Moment hierarchy for the spin-1/2 XXZ model in a field on the simple cubic lattice, Δ = 0.5, h = 4

Spins 1/2 with Pauli matrices X, Y, Z sit on the infinite simple cubic lattice. Its 3D cell has one site (A), and A(1,0,0) is A shifted by (1,0,0) cells. Each cell's three bonds are equivalent, with J = 1: A–A(1,0,0), A–A(0,1,0), A–A(0,0,1).
H = Σ J (XᵢXⱼ + YᵢYⱼ + Δ ZᵢZⱼ) − h Σ Zᵢ counts each bond once, with Δ = 0.5 and h = 4. Bound the ground-state energy per site, e.

Bounds and proved ranges are rounded outwards (lower ends down, upper ends up). Gaps and percentages come from the printed numbers.

Let t be the mean of ⟨XX + YY⟩ over the bonds, z that of ⟨ZZ⟩ over the bonds and m that of ⟨Z⟩ over the sites. Then e = 3t + 1.5 z − 4m. Averaged over spin rotations about z, a bond has ⟨XX⟩ = ⟨YY⟩ = t/2. Squares give a first bound. Products are symmetrized, so that anticommuting strings cancel, and a string outside H is bounded by ±1.
Call A site 0 and A(1,0,0), A(−1,0,0), A(0,1,0), A(0,−1,0), A(0,0,1), A(0,0,−1) sites 1 to 6, with T₁ = X₀X₁+X₀X₂+X₀X₃+X₀X₄+X₀X₅+X₀X₆+Y₀Y₁+Y₀Y₂+Y₀Y₃+Y₀Y₄+Y₀Y₅+Y₀Y₆, T₂ = Z₀Z₁+Z₀Z₂+Z₀Z₃+Z₀Z₄+Z₀Z₅+Z₀Z₆ and T₃ = Z₀. For V = −1.84 − 0.17 T₁ − 0.1 T₂ + T₃,
  0 ≤ V² = 3.3856 + 0.6256 T₁ + 0.368 T₂ − 3.68 T₃ + 0.0289 T₁² + 0.034 T₁T₂ − 0.34 T₁T₃ + 0.01 T₂² − 0.2 T₂T₃ + T₃².
On average T₁ = 6t, T₂ = 6z, T₃ = m, T₁² ≤ 72 − 12z, T₁T₂ = −6t, T₁T₃ = 0, T₂² ≤ 36, T₂T₃ = 6m and T₃² = 1, so 3.5496 t + 1.8612 z − 4.88 m ≥ −6.8264.
Multiplying by 50/61 gives e ≥ −5.59541 + R, with the remainder R = 0.0905 t − 0.02558 z (rounded away from zero). Since t ≥ −2 and z ≤ 1, R ≥ −0.20658. So e ≥ −5.8020.

Any state bounds e from above. These repeat a unit along the given cell vectors, perhaps with commuting or disjoint gates on top, so that interval arithmetic can evaluate them on the infinite lattice.
optimized unit | repeated by | e ≤
two unentangled spins | (1,1,0) (1,0,1) (0,1,1) | −3.8888
two spins with 6 commuting gates exp(−iθSᶻSᶻ), one a bond, in local axes | (1,1,0) (1,0,1) (0,1,1) | −4.0916
one 16-site cluster | (2,−2,0) (1,1,2) (1,1,−2) | −4.0171
one 16-site cluster joined by four 4-site gates | (2,−2,0) (1,1,2) (1,1,−2) | −4.0735

The matrix ⟨P†Q⟩ over any list of operators is positive semidefinite in every state. A ground state averaged over symmetries keeps its energy, so entries can be equated under translations and 48 point operations, and many vanish or coincide by spin symmetries and time reversal. Optimizing over the remaining entries, or moments, is a semidefinite program, whose dual certificate is verified in interval arithmetic. The list is centred on A, with 1 included, and reach is the sum of an operator's sites' distances from the centre, in bonds. For example, with A, A(1,0,0), A(−1,0,0), A(0,1,0) as sites 0 to 3, the matrix's real part includes
P \ Q | X₀ | X₁ | X₂ | iZ₀Y₂ | iZ₀Y₃
X₀ | 1 | (1/2)t | (1/2)t | (1/2)t | (1/2)t
X₁ | (1/2)t | 1 | ⟨X₁X₂⟩ | 0 | 0
X₂ | (1/2)t | ⟨X₁X₂⟩ | 1 | −z | 0
iZ₀Y₂ | (1/2)t | 0 | −z | 1 | ⟨Y₂Y₃⟩
iZ₀Y₃ | (1/2)t | 0 | 0 | ⟨Y₂Y₃⟩ | 1

rung | operators added (how many) | moments | e ≥ | relative gap to −4.0916 | uncertified t, z, m | seconds
1 | X, Y, Z to reach 1 (21); H's own bond strings to reach 1 (18) | 11 | −4.6163 | 13% | −0.94, −0.21, 0.37 | <0.1
2 | X, Y, Z to reach 2 (75) | 33 | −4.6163 | 13% | −0.94, −0.21, 0.37 | <0.1
3 | other Pauli strings on bonds to reach 1 (36) | 43 | −4.3567 | 6.5% | −0.93, −0.001, 0.39 | 0.1
4 | products of spins two steps apart to reach 2 (297) | 212 | −4.2325 | 3.4% | −0.92, 0.02, 0.38 | 1
5 | X, Y, Z to reach 3 (189); three-spin products to reach 2 (405) | 566 | −4.1903 | 2.4% | −0.90, 0.03, 0.38 | 9
Three-spin products live on connected triples.

Starting from rung 4's −4.2325, each group of operators is either dropped or extended by one shell, and the extensions' gains were used to choose rung 5:
operators | e ≥ if dropped | next reach (how many) | moments | e ≥ if extended
X, Y, Z | −4.2811 | 3 (189) | 336 | −4.2119
H's own bond strings | −4.2339 | 3 (108) | 364 | −4.2176
other Pauli strings on bonds | −4.2455 | 3 (216) | 382 | −4.2124
products of spins two steps apart | −4.3567 | not run | – | –
three-spin products | absent | 2 (405) | 237 | −4.2123
Dropping products of spins two steps apart costs most, 0.1242 or 88% of that rung's gap. Of the extensions that were run, that of X, Y, Z gains most, 0.0206 or 15% of that rung's gap. Adding other Pauli strings on bonds gained 0.2596 at first, but only 0.013 of that is lost by dropping them now.

Rung 5 raises the −5.8020 worked out above to −4.1903, with a separate certificate that isn't printed. So −4.1903 ≤ e ≤ −4.0916, which is 0.2028 to 0.3015 below the unentangled state's −3.8888. Diagonalizing 16 sites with periods (2,2,0) (2,−1,1) (1,−1,−2) gives an uncertified −4.2458, which the lower bound rules out for the infinite lattice. Minimizing and maximizing a mean under rung 4 and e ≤ −4.0916 bounds it too.
symmetry-averaged mean | rung 5, uncertified | best trial state | proved range
t | −0.901 | −0.872 | −1.030 to −0.739
z | 0.033 | 0.068 | −0.154 to 0.225
m | 0.384 | 0.394 | 0.211 to 0.548
XX on A–A(1,1,0) (2 steps) | 0.400 | not run | 0.295 to 0.472
XX on A–A(2,0,0) (2 steps) | 0.390 | not run | 0.241 to 0.481
XX on A–A(1,1,1) (3 steps) | −0.393 | not run | −0.503 to −0.191
XX on A–A(2,1,0) (3 steps) | −0.390 | not run | not run
XX on A–A(2,1,1) (4 steps) | 0.409 | not run | not run

At other values of h, rung 4 and a state with commuting gates, its repeating unit and angles chosen afresh for each row, give these bounds, beside the rung's uncertified means:
h | e ≥ | e ≤ | relative gap | t | z | m | XX on A–A(1,1,0)
1 | −3.5326 | −3.3644 | 5.0% | −1.06 | −0.17 | 0.09 | 0.45
2 | −3.6731 | −3.5079 | 4.7% | −1.04 | −0.13 | 0.19 | 0.45
3 | −3.9048 | −3.7492 | 4.2% | −0.99 | −0.07 | 0.28 | 0.43
5 | −4.6596 | −4.5394 | 2.6% | −0.82 | 0.13 | 0.48 | 0.37
6 | −5.1942 | −5.0975 | 1.9% | −0.69 | 0.28 | 0.59 | 0.32
8 | −6.6112 | −6.5698 | 0.63% | −0.32 | 0.67 | 0.83 | 0.16